Stability against breakup of charges (−1, +2, +2, −1, −1) of masses (10, 3, 1, 1, 1) in a plane

Five point charges move in a continuous plane, with H = Σ pᵢ²/2mᵢ + Σᵢ<ⱼ qᵢqⱼ/rᵢⱼ and ħ = 1. Particles 1 to 5 have charges −1, +2, +2, −1, −1 and masses 10, 3, 1, 1, 1. E is the bottom of the spectrum, at zero total momentum, with identical particles symmetric in space. Labels such as 12 name groups of particles. Is there a bound state, and by how much?

All bounds are rounded outwards (lower ones down, upper ones up), with T and the required −V rounded up. Percentages come from the printed numbers and, except the first trial function's, are rounded down.

By the HVZ theorem the continuum starts at the lowest breakup into two fragments. A trial energy proves binding only against lower bounds on those. A fragment with no attraction counts as 0, and a pair with attraction −g/r and ν = 1/mᵢ + 1/mⱼ has −2g²/ν. Triples are bounded below by a verified local energy (Barta) or by their pairs, and quadruples by a splitting into triples. Upper bounds come from Gaussians or from their own breakups. Rounded outwards:
12: g = 2, ν = 13/30, energy [−18.4616, −18.4615]
13: g = 2, ν = 1.1, energy [−7.2728, −7.2727]
24, 25: g = 2, ν = 4/3, energy −6
34, 35: g = 2, ν = 2, energy −4
123: [−18.4882, −18.4615], not shown to be below its pair 12
124, 125: [−20.5653, −20.4456], at least 10% below its pair 12
134, 135: [−9.0984, −9.0622], at least 24% below its pair 13
234, 235: [−6.0121, −6.0000], not shown to be below its pair 24
245: [−8.9317, −8.9021], at least 48% below its pair 24
345: [−6.0567, −6.0335], at least 50% below its pair 34
1234, 1235: [−22.9809, −22.4615]
1245: [−21.1480, −20.7043]
1345: [−9.9537, −9.3352]
2345: [−11.3224, −10.0000]

The breakups, up to symmetry, are:
fragments | their charges | energy
345 + 12 | 0, +1 | [−24.5183, −24.4950]
124 + 35 | 0, +1 | [−24.5653, −24.4456]
1234 + 5 | +2, −1 | [−22.9809, −22.4615]
1245 + 3 | −1, +2 | [−21.1480, −20.7043]
123 + 45 | +3, −2 | [−18.4882, −18.4615]
245 + 13 | 0, +1 | [−16.2045, −16.1748]
134 + 25 | 0, +1 | [−15.0984, −15.0622]
2345 + 1 | +2, −1 | [−11.3224, −10.0000]
1345 + 2 | −1, +2 | [−9.9537, −9.3352]
234 + 15 | +3, −2 | [−6.0121, −6.0000]
145 + 23 | −3, +4 | 0
The threshold is in [−24.5653, −24.4950].

A first trial function is exp(−Σ aᵢⱼrᵢⱼ²), with a₁₂ = 33, a₁₃ = 0.035, a₂₄ = a₂₅ = 0.024, a₃₄ = a₃₅ = 1.1 and the rest zero. Its kinetic energy is Σaν ≈ (33 × 13/30 + 0.035 × 1.1 + 2 × 0.024 × 4/3 + 2 × 1.1 × 2) ≈ 18.80. Each ⟨1/r⟩ is √(2π/Ω), where Ω is the pair's resistance in a network of conductances aᵢⱼ: Ω₁₂ = 0.03028, Ω₁₃ = 12.21, Ω₁₄ = Ω₁₅ = 12.58, Ω₂₃ = 12.20, Ω₂₄ = Ω₂₅ = 12.58, Ω₃₄ = Ω₃₅ = 0.8952, Ω₄₅ = 1.779. The potential energy is −2 × 14.40 − 2 × 0.7174 + 2 × 0.7067 + 4 × 0.7176 − 4 × 0.7067 − 4 × 2.649 + 1.879 ≈ −37.49. The total, about −18.69, is 24% short of −24.5653.

Sums of such Gaussians, symmetrized and with every aᵢⱼ locally optimized as a random search adds terms, under a growing cap on their widths, give in ball arithmetic the upper bounds U. Margins are relative, and rounded down.
Gaussians | U | margin below −24.5653 | below −24.4950 (no proof) | seconds
1 | −19.47 | −20.8% | −20.6% | 0.06
4 | −23.87 | −2.84% | −2.56% | 0.3
12 | −24.81 | 0.996% | 1.28% | 1.0
35 | −25.2526 | 2.79% | 3.09% | 2.2
100 | −25.3477 | 3.18% | 3.48% | 4.9
300 | −25.3652 | 3.25% | 3.55% | 24

U first passes −24.5653 with 12 Gaussians. The system is bound, by at least 0.799. A separate splitting of H into triples gives E ≥ −29.838, so the binding energy is at most 5.35.

In the last trial state (⟨1/r⟩ is rounded so as to raise the energy, and ⟨r⟩ is uncertified):
pairs | qᵢqⱼ | ⟨1/r⟩ | ⟨r⟩ | ⟨r⟩ of the pair alone
12 | −2 | 18.044 | 0.113 | 0.108
13 | −2 | 1.9469 | 0.821 | 0.275
14, 15 | +1 | 2.7673 | 0.673 | –
23 | +4 | 1.7639 | 0.830 | –
24, 25 | −2 | 3.0143 | 0.673 | 0.333
34, 35 | −2 | 3.3299 | 0.620 | 0.500
45 | +1 | 2.0397 | 0.797 | –
Its potential energy is thus V ≤ −50.728, and its kinetic energy is found to be T ≤ 41.545/m₁ + 41.917/m₂ + 2.6626/m₃ + 2.2881/m₄ + 2.2881/m₅. For other masses the same state, best dilated, gives E ≤ −V²/(4T). That proves binding if it's below each breakup whose fragments don't have opposite charges, since a 1/r tail binds any that do. For a fragment of three or more, lighter particles keep the lower bound, and ones f times as heavy at worst multiply it by f. For example:
change | T | E ≤ | those breakups ≥ | verdict
m₁ × 0.8 | 26.405 | −24.364 | −24.566 (124 + 35) | undecided
m₁ × 1.25 | 24.535 | −26.221 | −29.707 (124 + 35) | undecided
m₂ × 0.8 | 28.859 | −22.292 | −24.566 (124 + 35) | undecided
m₂ × 1.25 | 22.572 | −28.501 | −29.707 (124 + 35) | undecided
m₃ × 0.8 | 26.032 | −24.713 | −24.519 (12 + 345) | bound
m₃ × 1.25 | 24.834 | −25.905 | −26.033 (12 + 345) | undecided
m₄ × 0.8 | 25.938 | −24.802 | −24.566 (124 + 35) | bound
m₄ × 1.25 | 24.909 | −25.827 | −29.707 (124 + 35) | undecided
m₄ and m₅ × 0.8 | 26.510 | −24.267 | −24.519 (12 + 345) | undecided
m₄ and m₅ × 1.25 | 24.451 | −26.311 | −30.152 (124 + 35) | undecided
At the original masses it's enough that −V ≥ 49.925 > √(4 × 25.366 × 24.5653). The repulsions add up to at most 14.63 and can only raise thresholds, so they could all be 5.4% stronger.